Ground-state bootstrap of an anharmonic well in a magnetic field

A spinless particle of unit mass and charge moves in ℝ², with ħ = 1, in a uniform field B = 1 across the plane. H = ½(p − A)² + V, with A = ½B(−y, x) and
  V = 0.5x² + 0.5x⁴ + 0.5y² + 0.1y⁴ + 0.5x²y² + 0.25xy².
Bound the ground energy E₀ on both sides.

Bounds, including those on V and trial energies, are rounded outwards (lower ones down, upper ones up). Widths and growth factors come from the printed numbers, and keep two significant digits.

Expanded,
  H = 0.5p_x² + 0.5p_y² − 0.5xp_y + 0.5yp_x + 0.5x⁴ + 0.5x²y² + 0.1y⁴ + 0.25xy² + 0.625x² + 0.625y².
Means are averaged over the symmetry y → −y with complex conjugation. The equations of motion are
  i[H, x] = p_x + 0.5y
  i[H, y] = p_y − 0.5x
  i[H, p_x] = 0.5p_y − 2x³ − xy² − 0.25y² − 1.25x
  i[H, p_y] = −0.5p_x − x²y − 0.4y³ − 0.5xy − 1.25y
and stationarity gives
  O = y: ⟨p_y⟩ − 0.5⟨x⟩ = 0
  O = p_x: 0.5⟨p_y⟩ − 2⟨x³⟩ − ⟨xy²⟩ − 0.25⟨y²⟩ − 1.25⟨x⟩ = 0
  O = xy: ⟨xp_y⟩ + ⟨yp_x⟩ − 0.5⟨x²⟩ + 0.5⟨y²⟩ = 0
  O = xp_x: ⟨p_x²⟩ + 0.5⟨xp_y⟩ + 0.5⟨yp_x⟩ − 2⟨x⁴⟩ − ⟨x²y²⟩ − 0.25⟨xy²⟩ − 1.25⟨x²⟩ = 0
  O = yp_y: ⟨p_y²⟩ − 0.5⟨xp_y⟩ − 0.5⟨yp_x⟩ − ⟨x²y²⟩ − 0.4⟨y⁴⟩ − 0.5⟨xy²⟩ − 1.25⟨y²⟩ = 0
No operator lowers the ground energy, so ⟨O†[H, O]⟩ ≥ 0:
  O = x − iy: −⟨xp_y⟩ + ⟨yp_x⟩ + 0.5⟨x²⟩ + 0.5⟨y²⟩ + 1 ≥ 0
  O = p_x + ip_y: −0.5⟨p_x²⟩ − 0.5⟨p_y²⟩ + 2⟨x³p_y⟩ − ⟨x²yp_x⟩ + ⟨xy²p_y⟩ − 0.4⟨y³p_x⟩ − 0.5⟨xyp_x⟩ + 0.25⟨y²p_y⟩ + 1.25⟨xp_y⟩ − 1.25⟨yp_x⟩ + 3.5⟨x²⟩ + 1.1⟨y²⟩ + 0.25⟨x⟩ + 1.25 ≥ 0
  O = p_x − ip_y: 0.5⟨p_x²⟩ + 0.5⟨p_y²⟩ − 2⟨x³p_y⟩ + ⟨x²yp_x⟩ − ⟨xy²p_y⟩ + 0.4⟨y³p_x⟩ + 0.5⟨xyp_x⟩ − 0.25⟨y²p_y⟩ − 1.25⟨xp_y⟩ + 1.25⟨yp_x⟩ + 3.5⟨x²⟩ + 1.1⟨y²⟩ + 0.25⟨x⟩ + 1.25 ≥ 0
  O = p_x − ix: −⟨p_x²⟩ + 0.5⟨xp_y⟩ − 0.5⟨yp_x⟩ − 2⟨x⁴⟩ − ⟨x²y²⟩ − 0.25⟨xy²⟩ + 1.75⟨x²⟩ + 0.5⟨y²⟩ + 1.125 ≥ 0
  O = p_y − iy: −⟨p_y²⟩ + 0.5⟨xp_y⟩ − 0.5⟨yp_x⟩ − ⟨x²y²⟩ − 0.4⟨y⁴⟩ − 0.5⟨xy²⟩ + 0.5⟨x²⟩ − 0.65⟨y²⟩ + 0.25⟨x⟩ + 1.125 ≥ 0
Products of x and p are Weyl-ordered.

The lowest Landau level and V ≥ −0.001, which a sum of squares proves, give E₀ ≥ 0.499. With mixed moments, H equals 1.265 + v†Gv, where the positive pivots of G's Gaussian elimination show that it is a sum of squares:
  v = (p_y, ip_x, y², ixy, x², iy, x, 1), G = [0.5, −0.1786, 0, −0.08988, 0, −0.6504, −0.25, 0; −0.1786, 0.5, −0.00317, 0, −0.019, 0.25, 0.7495, 0.02662; 0, −0.00317, 0.1, 0.00024, 0.2204, −0.00012, 0.0079, −0.1117; −0.08988, 0, 0.00024, 0.0592, 0.00139, 0.1171, −0.00366, −0.00196; 0, −0.019, 0.2204, 0.00139, 0.5, −0.0008, 0, −0.2515; −0.6504, 0.25, −0.00012, 0.1171, −0.0008, 0.8484, 0.3519, 0.0011; −0.25, 0.7495, 0.0079, −0.00366, 0, 0.3519, 1.128, 0.02594; 0, 0.02662, −0.1117, −0.00196, −0.2515, 0.0011, 0.02594, 0.1349], pivots ≈ 0.50, 0.44, 0.10, 0.041, 0.014, 0.0016, 0.0021, 0.0073
So E₀ ≥ 1.265.

By themselves, squares O†O with O above weight 2 add nothing, since their leading terms can't cancel. They count in the rows that impose both ⟨O†O⟩ ≥ 0 and ⟨O†[H, O]⟩ ≥ 0. The weights are 1 for x and y and 2 for each momentum. The table has the least and greatest ⟨H⟩ that the constraints allow, for all O up to a weight, from exactly checked semidefinite duals. The width between them is relative to E₀ − min V ≈ 1.39.

constraints | free moments | lower | upper | width | seconds
squares only | 16 | 1.27 | none | — | 0.02
both, weight 2 | 13 | 1.27 | 1.59 | 0.23 | 0.04
both, weight 3 | 27 | 1.39076 | 1.3987 | 0.0057 | 0.1
both, weight 4 | 43 | 1.3912572 | 1.3912672 | 7.2×10⁻⁶ | 0.4
both, weight 5 | 70 | 1.39125838 | 1.39125840 | 1.4×10⁻⁸ | 2

A trial state with 46 oscillator states a mode gives E₀ ≤ 1.39125839. With constraints left out at weight 3, each bound's distance from the opposite end of the best interval, [1.39125838, 1.39125839], grows by the factor in brackets:

restriction | lower | upper
momenta appear in no product | 1.3882 (×6.1) | 1.58 (×25)
no O above weight 2 mixes variables | 1.3819 (×19) | 1.415 (×3.2)
⟨O†[H, O]⟩ ≥ 0 only to weight 2, stationarity kept | 1.27 (×240) | 1.59 (×27)
⟨O†O⟩ only to weight 2 | 1.27 (×240) | 1.59 (×27)

With ⟨H⟩ at most the trial state's energy, the constraints bound other means, beside uncertified values.

mean of | certified at weight 3 | an optimum with squares only
L = xp_y − yp_x | [0.00649, 0.00745] | 0.0030
x² + y² | [0.6467, 0.6485] | 0.72
x | [−0.0319, −0.0281] | −0.029
x² − y² | [−0.0890, −0.0857] | −0.060
(x² + y²)² | [0.8086, 0.8160] | 0.61

The trial states (x + iy)ᵐ exp(−(x² + y²)/4v) have energies
  m = 0: 0.25/v + 1.25v + 2.3v² ≤ 1.415 at v = 0.31
  m = 1: 0.5/v − 0.5 + 2.5v + 6.9v² ≤ 2.527 at v = 0.28
At B = 0, weight 3 and a trial state put the ground energy in [1.30972, 1.31039], so the diamagnetic shift is in [0.080868, 0.081539]. In other fields, at weight 3:

B | E₀ | ⟨xp_y − yp_x⟩
0.5 | [1.3303, 1.3401] | [0.0019, 0.0068]
1.5 | [1.4874, 1.4933] | [0.0085, 0.0133]
2 | [1.6151, 1.6193] | [0.0107, 0.0149]